3 to 29 fermions held together by gravity

N identical fermions move in the three-dimensional continuum at zero total momentum, with H = Σpᵢ²/2m + Σv(rᵢⱼ) over all pairs and v(r) = −1/r. Units are ħ = m = 1. They have two spin states. Bound the bottom E of the spectrum when these hold 2 + 1, 5 + 3, 6 + 2 or 20 + 9 particles.

Bounds are rounded outwards (lower ones down, upper ones up), with each boson energy in the summary rounded up. Gaps come from the printed numbers.

Pairs. At zero total momentum H is the sum over pairs of ap² + v with a = 2/N (Hall–Post), so an even pair is above that operator's lowest even level, and an odd pair above its lowest odd one (0 if there is none). Even pairs outnumber odd ones by at most Σ(column − row) over the Young diagram whose columns are the spin populations.
Stars. H is also half the sum, over each choice of a central particle, of the others moving independently around it in ap² + v with a = 1/(N − 1) (Lévy-Leblond). They must fill its levels by Pauli's rule. Let Fₙ be the sum of the lowest n states; labels such as 1p count the levels within a partial wave. A spin state with n particles then contributes [(N − n)Fₙ + nFₙ₋₁]/2.
Upper bounds come from determinants of oscillator orbitals, the lowest being exp(−r²/2s), filled in the order x, y, z, xx, xy, xz, yy, …. With Q quanta, their internal kinetic energy is (Q + (3/2)(N − 1))/2s, and their potential energy is a sum of Talmi integrals Iₖ, the means of v in the densities r²ᵏ exp(−r²/2s). As v is concave in r², any tangent α + λr² lies above it, and that solvable problem bounds E from the same side (envelope theory).

N = 2 + 1. At a = 2/3 the even and odd levels are −3/8 and −3/32. The diagram gives 0, so on average at least 1.5 of the 3 pairs are odd, and E ≥ 1.5 × (−3/8) + 1.5 × (−3/32) ≥ −0.704. At a = 1/2 the lowest states are at or above −1/2 (1s) and −1/8 (2s), so E ≥ 0.5 F₂ + 2 F₁ = 0.5 × (−5/8) + 2 × (−1/2) ≥ −1.313. The determinant has Q = 1 and ⟨H⟩ = 2/s + (3/2)I₀ + (3/2)I₁. At s = 4.02, I₀, I₁, … ≈ −0.3979, −0.2653, so ⟨H⟩ ≈ 0.498 − 0.995 and E ≤ −0.497. The tangent at r = 5.34 has α ≈ −0.2809 and λ ≈ 0.003284, so E ≤ 3α + 4√(6λ) ≤ −0.281.

N = 5 + 3. At a = 1/4 the even and odd levels are −1 and −1/4. The diagram gives −10, so at least 19 of the 28 pairs are odd, and E ≥ 9 × (−1) + 19 × (−1/4) ≥ −13.75. At a = 1/7 the lowest states are at or above −7/4 (1s) and −7/16 (2s, 1p ×3), so E ≥ 1.5 F₅ + 2.5 F₄ + 2.5 F₃ + 1.5 F₂ = 1.5 × (−7/2) + 2.5 × (−49/16) + 2.5 × (−21/8) + 1.5 × (−35/16) ≥ −22.75. The determinant has Q = 7 and ⟨H⟩ = 8.75/s + 7I₀ + (71/4)I₁ − (1/2)I₂ + (15/4)I₃. At s = 1.17, I₀, I₁, … ≈ −0.7376, −0.4918, −0.3934, −0.3372, so ⟨H⟩ ≈ 7.48 − 14.96 and E ≤ −7.48. The tangent at r = 3.13 has α ≈ −0.4792 and λ ≈ 0.01631, so E ≤ 28α + 17.5√(16λ) ≤ −4.47.

N = 6 + 2. At a = 1/4 the even and odd levels are −1 and −1/4. The diagram gives −14, so at least 21 of the 28 pairs are odd, and E ≥ 7 × (−1) + 21 × (−1/4) ≥ −12.25. At a = 1/7 the lowest states are at or above −7/4 (1s), −7/16 (2s, 1p ×3) and −7/36 (3s), so E ≥ F₆ + 3 F₅ + 3 F₂ + F₁ = 1 × (−133/36) + 3 × (−7/2) + 3 × (−35/16) + 1 × (−7/4) ≥ −22.51. The determinant has Q = 8 and ⟨H⟩ = 9.25/s + (91/16)I₀ + (311/16)I₁ − (63/16)I₂ + (109/16)I₃. At s = 1.39, I₀, I₁, … ≈ −0.67676, −0.45117, −0.36094, −0.30937, so ⟨H⟩ ≈ 6.655 − 13.305 and E ≤ −6.65. The tangent at r = 3.49 has α ≈ −0.4298 and λ ≈ 0.01176, so E ≤ 28α + 18.5√(16λ) ≤ −4.00.

N = 20 + 9. At a = 2/29 the even and odd levels are −29/8 and −29/32. The diagram gives −217, so on average at least 311.5 of the 406 pairs are odd, and E ≥ 94.5 × (−29/8) + 311.5 × (−29/32) ≥ −625. At a = 1/28 the lowest states are at or above −7 (1s), −7/4 (2s, 1p ×3), −7/9 (3s, 2p ×3, 1d ×5) and −7/16 (4s, 3p ×3, 2d ×5), so E ≥ 4.5 F₂₀ + 10 F₁₉ + 10 F₉ + 4.5 F₈ = 4.5 × (−189/8) + 10 × (−371/16) + 10 × (−154/9) + 4.5 × (−49/3) ≥ −583. The determinant has Q = 58 and ⟨H⟩ = 50/s + (725/16)I₀ + (1899/8)I₁ − (2647/16)I₂ + (5607/16)I₃ − (1533/8)I₄ + (2079/16)I₅. At s = 0.26, I₀, I₁, … ≈ −1.565, −1.043, −0.8345, −0.7153, −0.6358, −0.5780, so ⟨H⟩ ≈ 192 − 384 and E ≤ −192. The tangent at r = 1.76 has α ≈ −0.8523 and λ ≈ 0.09171, so E ≤ 406α + 100√(58λ) ≤ −115.

Summary. The first bound puts every pair in the even level. The gap is between the best lower bound and the upper one, relative to the size of the lower bound.
N | no Pauli rule | parity | stars | upper bound | gap
2 + 1 | −1.125 | −0.704 | −1.313 | −0.497 | 29% (parity)
5 + 3 | −28.00 | −13.75 | −22.75 | −7.48 | 46% (parity)
6 + 2 | −28.00 | −12.25 | −22.51 | −6.65 | 46% (parity)
20 + 9 | −1472 | −625 | −583 | −192 | 67% (stars)
Subtracting the energy of a Gaussian state of as many bosons proves that antisymmetry costs at least −0.704 + 0.954 = 0.250 for N = 3, −13.75 + 23.76 = 10.01 for N = 5 + 3, −12.25 + 23.76 = 11.51 for N = 6 + 2 and −583 + 1249 = 666 for N = 29.